Ground-space overlaps and the gap of a 5-state chain with a matrix-product ground state

On an infinite chain with the states |0⟩, |1⟩, |2⟩, |3⟩, |4⟩, Ω has amplitudes ⋯A(s₁)A(s₂)⋯, where
A(0) = [[1,0,0], [0,−2,0], [0,0,1]]
A(1) = [[2,0,0], [0,−1,0], [0,0,−1]]
A(2) = [[0,1,0], [0,0,1], [−1,0,0]]
A(3) = [[0,0,1], [1,0,0], [0,1,0]]
A(4) = [[1,0,0], [0,−1,0], [0,0,−2]]
In H = Σhᵢ, each h projects 2 adjacent sites on the kernel of their density matrix in Ω. Bound the bulk gap Δ.

All bounds are rounded outwards (lower ones down, upper ones up). Percentages come from the printed bounds.

The entries of A(s₁)A(s₂) give the 2-site states that occur in Ω:
(1,1): |00⟩ + 2|01⟩ + |04⟩ + 2|10⟩ + 4|11⟩ + 2|14⟩ + |23⟩ − |32⟩ + |40⟩ + 2|41⟩ + |44⟩
(1,2): |02⟩ + 2|12⟩ − 2|20⟩ − |21⟩ − |24⟩ + |33⟩ + |42⟩
(1,3): |03⟩ + 2|13⟩ + |22⟩ + |30⟩ − |31⟩ − 2|34⟩ + |43⟩
(2,1): −2|03⟩ − |13⟩ − |22⟩ + |30⟩ + 2|31⟩ + |34⟩ − |43⟩
(2,2): 4|00⟩ + 2|01⟩ + 2|04⟩ + 2|10⟩ + |11⟩ + |14⟩ + |23⟩ + |32⟩ + 2|40⟩ + |41⟩ + |44⟩
(2,3): −2|02⟩ − |12⟩ + |20⟩ − |21⟩ − 2|24⟩ + |33⟩ − |42⟩
(3,1): −|02⟩ + |12⟩ − |20⟩ − 2|21⟩ − |24⟩ + |33⟩ + 2|42⟩
(3,2): |03⟩ − |13⟩ − |22⟩ − 2|30⟩ − |31⟩ − |34⟩ − 2|43⟩
(3,3): |00⟩ − |01⟩ − 2|04⟩ − |10⟩ + |11⟩ + 2|14⟩ − |23⟩ + |32⟩ − 2|40⟩ + 2|41⟩ + 4|44⟩
They span 9 of 25 dimensions. Products of length 2 span all 3×3 matrices and 3 sites have exactly 9 zero-energy states. So on any longer stretch those differ only by their end indices, and Ω is the infinite chain's only one.

Lower bounds. Let εₘ be the least nonzero level of m consecutive terms with open ends. Terms more than 1 apart commute, so their products are ≥ 0, and ‖h‖ ≤ 1. Squaring the block and adding its translates, as Knabe did, then gives Δ ≥ (mεₘ − 1)/(m − 1), which no length below makes positive. A semidefinite program also looks for a γ for which H² − γH splits into positive m-term pieces and positive distant products, so Δ ≥ γ.
m | largest matrix | εₘ ≥ | unknowns in the program | γ | seconds
2 | 47 | 0.1081 | 56 | fails (≈ −0.64) | 0.06
3 | 219 | 0.0658 | 2322 | fails (≈ −0.050) | 6

The transfer map E(X) = ΣA(s)XA(s)ᵀ is [[6,1,1], [1,6,1], [1,1,6]] on X₁₁,X₂₂,X₃₃ and [[−5,1,1], [1,1,−1], [−1,1,−3]] on X₁₂,X₂₃,X₃₁ (likewise transposed). From (x + 4)⁴(x − 1)²(x − 5)²(x − 8) = 0 its top eigenvalue is λ = 8, with left eigenvector L = diag(1, 1, 1) and right R = diag(1, 1, 1). The next in modulus is 5, so the correlation length is 2.13.

Inner products of n-site ground states are entries of Eⁿ, here block by block:
E²: [[38,13,13], [13,38,13], [13,13,38]]; [[25,−3,−9], [−3,1,3], [9,−3,7]]
E³: [[254,129,129], [129,254,129], [129,129,254]]; [[−119,13,55], [13,1,−13], [−55,13,−9]]
They fix δ = ‖G_XY G_YZ − G_XYZ‖, where G projects on the zero-energy states of adjacent stretches X, Y, Z. Following Fannes, Nachtergaele and Werner, cover the chain by blocks XY of m terms, s = |X| = |Z| sites apart. Each is at least εₘ(1 − G), and those projectors add up to an operator with gap at least 1 − 2δ. Averaging over the s placements gives Δ ≥ (s/m)εₘ(1 − 2δ):
2+1+2 sites: δ ≤ 0.812, no bound
2+2+2 sites: δ ≤ 0.589, no bound
Longer blocks need no diagonalization, as H_XYZ ≥ (H_XY + H_YZ)/2 has at least (1 − δ)/2 times the gap of its parts. On 2+2+2 sites δ ≤ 0.589, so ε₅ ≥ 0.0135. Then 3+3+3 sites have δ ≤ 0.39, so Δ ≥ (3/5)·0.0135·0.22 ≥ 0.00178.
Nachtergaele's martingale method instead sorts an excitation by the leftmost site Z at which it leaves the ground space. If YZ has n sites and m terms, X is infinite and δ√n < 1, then Δ ≥ εₘ(1 − δ√n)²/m:
∞+2+1 sites: δ ≤ 0.526, δ√3 ≤ 0.912, Δ ≥ 0.1081·0.088²/2 ≥ 0.000418
∞+3+1 sites: δ ≤ 0.321, δ√4 ≤ 0.642, Δ ≥ 0.0658·0.358²/3 ≥ 0.00281

One site has density matrix [[6,3,0,0,1], [3,6,0,0,5], [0,0,3,0,0], [0,0,0,3,0], [1,5,0,0,6]]/24. A single mode Σₓe^(ikx)(Oₓ − ⟨O⟩)Ω is orthogonal to Ω, so Δ is at most its energy f/S, where f and S are the Fourier sums over all x of ⟨O₀†HOₓ⟩ and of the connected Cₓ = ⟨O₀†Oₓ⟩. The 9 best distinct bounds from the |s⟩⟨t|, with k the best multiple of π/2 or π/3 for each O:
O | ⟨O⟩ | C₀, C₁, C₂ | f | k | S | Δ ≤
|0⟩⟨0| | 1/4 | 3/16, 1/32, 5/256 | 0.2263 − 0.04856 cos k | 0 | 17/48 | 0.502
|0⟩⟨1| | 1/8 | 15/64, 1/32, 5/256 | 0.2661 − 0.1026 cos k | 0 | 77/192 | 0.408
|0⟩⟨2| | 0 | 1/8, −1/64, 1/384 | 0.1342 + 0.01414 cos k | π | 73/432 | 0.711
|0⟩⟨4| | 1/24 | 143/576, 13/288, 65/2304 | 0.3126 − 0.04504 cos k | 0 | 845/1728 | 0.548
|1⟩⟨0| | 1/8 | 15/64, 1/32, 5/256 | 0.28337 − 0.085283 cos k | 0 | 77/192 | 0.494
|1⟩⟨1| | 1/4 | 3/16, 1/32, 5/256 | 0.236 − 0.0387 cos k | 0 | 17/48 | 0.558
|2⟩⟨0| | 0 | 1/4, −1/64, 1/384 | 0.253 + 0.0418 cos k | π | 127/432 | 0.719
|4⟩⟨0| | 1/24 | 143/576, 13/288, 65/2304 | 0.320 + 0.00915 cos k | 0 | 845/1728 | 0.674
|4⟩⟨4| | 1/4 | 3/16, 1/32, 5/256 | 0.2342 + 0.005688 cos k | 0 | 17/48 | 0.678
Optimizing a plane wave of one tensor that replaces the A's on 1, 2, 3 sites (36, 180, 900 parameters, 7 s) gives Δ ≤ 0.0594, 0.0435, 0.0397 at k = 0.

So 0.00281 ≤ Δ ≤ 0.0397, a width of 93% of the upper bound. Overlapping blocks reach 4.5% of the upper bound, and the martingale method 7.1%.